Temple and Schur bounds for Cr₃Mn₂ as a 5-site fragment of the honeycomb lattice

Sites 1, 5 are Mn²⁺ (s = 5/2); sites 2, 3, 4 are Cr³⁺ (s = 3/2). H = Σ J Sᵢ·Sⱼ over 4 bonds (model values, cm⁻¹):
J = 4 on 1–3, 3–4, 3–5
J = 3 on 2–4
Bound E(S), the lowest energy of total spin S, and find the ground state's spin.

Bounds are rounded outwards (lower ones down, upper ones up), and the squared elements w and the terms of Schur's sum are rounded up. Errors and differences come from the printed numbers.

With S(…) summing spins, H is H₀ = 4 S(1,4,5)·S₃ plus V = 3 S₂·S₄. If S(1,5), S(1,4,5) and S(1,3,4,5) have spins a, b and c, H₀ has Kambe's levels ε = −2 b(b+1) + 2 c(c+1) − 7.5. Also 3 S₂·S₄ ≥ −3×(3/2)×(3/2 + 1) = −11.25.

By Weyl, a sector's nth level is at least its nth ε − 11.25; ρ is this bound for n = 2. Its first Kambe state has ⟨H⟩ = η ≥ E, where each bond of V adds J × projection factors × the dot product of the groups it joins. V's squared elements w to other states follow from 6j symbols, and only nonzero ones are listed. Temple gives E ≥ η − Σw/(ρ − η) if η < ρ. The Schur complement gives E ≥ L if L < ρ and Σ w/(ε − 11.25 − L) ≤ η − L.

S = 7/2, 52 multiplets: (a, b, c) = (5, 13/2, 5) at ε = −45, (4, 11/2, 4) at −39, (5, 11/2, 4) at −39, (3, 9/2, 3) at −33, …
  η = −45 + 3×(15/52)×(−9) = −2745/52, between −52.7885 and −52.7884, and ρ = −50.25.
  To (5, 11/2, 4) at −39: w = 3²×147/104 < 12.722
  To (5, 11/2, 5) at −19: w = 3²×189/1352 < 1.2582
  Temple: E ≥ −52.7885 − 13.9802/2.5384 ≥ −58.30, worse than Weyl's −56.25.
  Schur: L = −55.34 works, as 12.722/5.09 + 1.2582/25.09 ≤ 2.4995 + 0.0502 = 2.5497 ≤ 2.5515.

S = 9/2, 44 multiplets: (a, b, c) = (5, 13/2, 5) at ε = −45, (4, 11/2, 4) at −39, (5, 11/2, 4) at −39, (3, 9/2, 3) at −33, …
  η = −45 + 3×(15/52)×(−9/2) = −5085/104, between −48.895 and −48.894, and ρ = −50.25.
  To (5, 11/2, 4) at −39: w = 3²×336/143 < 21.15
  To (5, 13/2, 6) at −21: w = 3²×1215/10816 < 1.012
  To (5, 11/2, 5) at −19: w = 3²×189/5408 < 0.3146
  To (5, 11/2, 6) at 5: w = 3²×45/59488 < 0.006809
  Temple fails, as η ≥ ρ.
  Schur: L = −54.25 works, as 21.15/4 + 1.012/22 + 0.3146/24 + 0.006809/48 ≤ 5.288 + 0.046 + 0.014 + 0.001 = 5.349 ≤ 5.355.

S = 5/2, 52 multiplets: (a, b, c) = (4, 11/2, 4) at ε = −39, (5, 11/2, 4) at −39, (3, 9/2, 3) at −33, (4, 9/2, 3) at −33, …
  η = −39 + 3×(39/110)×(−15/2) = −2067/44, between −46.978 and −46.977. The lowest ε is degenerate, so Weyl's E ≥ −50.25 stands.

S = 11/2, 32 multiplets: (a, b, c) = (5, 13/2, 5) at ε = −45, (4, 11/2, 4) at −39, (5, 11/2, 4) at −39, (5, 13/2, 6) at −21, …
  η = −45 + 3×(15/52) = −2295/52, between −44.135 and −44.134, and ρ = −50.25.
  To (5, 11/2, 4) at −39: w = 3²×189/88 < 19.33
  To (5, 13/2, 6) at −21: w = 3²×1575/8788 < 1.613
  To (5, 11/2, 5) at −19: w = 3²×7/4056 < 0.01554
  To (5, 11/2, 6) at 5: w = 3²×175/145002 < 0.01087
  Temple fails, as η ≥ ρ.
  Schur: L = −52.57 works, as 19.33/2.32 + 1.613/20.32 + 0.01554/22.32 + 0.01087/46.32 ≤ 8.332 + 0.08 + 0.001 + 0.001 = 8.414 ≤ 8.435.

Diagonalization certifies −53.95235 ≤ E(7/2) ≤ −53.95234. Errors from that upper end, relative to η − E ≈ −52.7884 + 53.95234 = 1.16394, with Schur and Ritz keeping the lowest Kambe states exactly:
  Weyl: ≥ −56.25 (197%)
  Temple: ≥ −58.30 (374%)
  1 state: ≥ −55.34 (119%), ≤ −52.7884 (100%)
  3 states: ≥ −54.13 (15%), ≤ −53.78 (15%)
  6 states: ≥ −53.964 (1.0%), ≤ −53.912 (3.5%)
  10 states: ≥ −53.9590 (0.57%), ≤ −53.921 (2.7%)
  19 states: ≥ −53.95235 (<0.01%), ≤ −53.95234 (<0.01%)
Second-order perturbation theory, −52.7884 − 12.722/6 − 1.2582/26 ≈ −54.96, is too low by 87% of η − E.

For other spins Weyl gives E(13/2) ≥ −56.25 from (5, 13/2, 5), E(3/2) ≥ −44.25 from (3, 9/2, 3), E(1/2) ≥ −38.25 from (2, 7/2, 2), and no less for the rest. Schur improves that to E(13/2) ≥ −38.83. That leaves S = 7/2 and 9/2 open. With every sector diagonalized, E(7/2) ≤ −53.95234 and any other spin has E ≥ −50.964, so 7/2 is lowest, by at least 2.98834 cm⁻¹.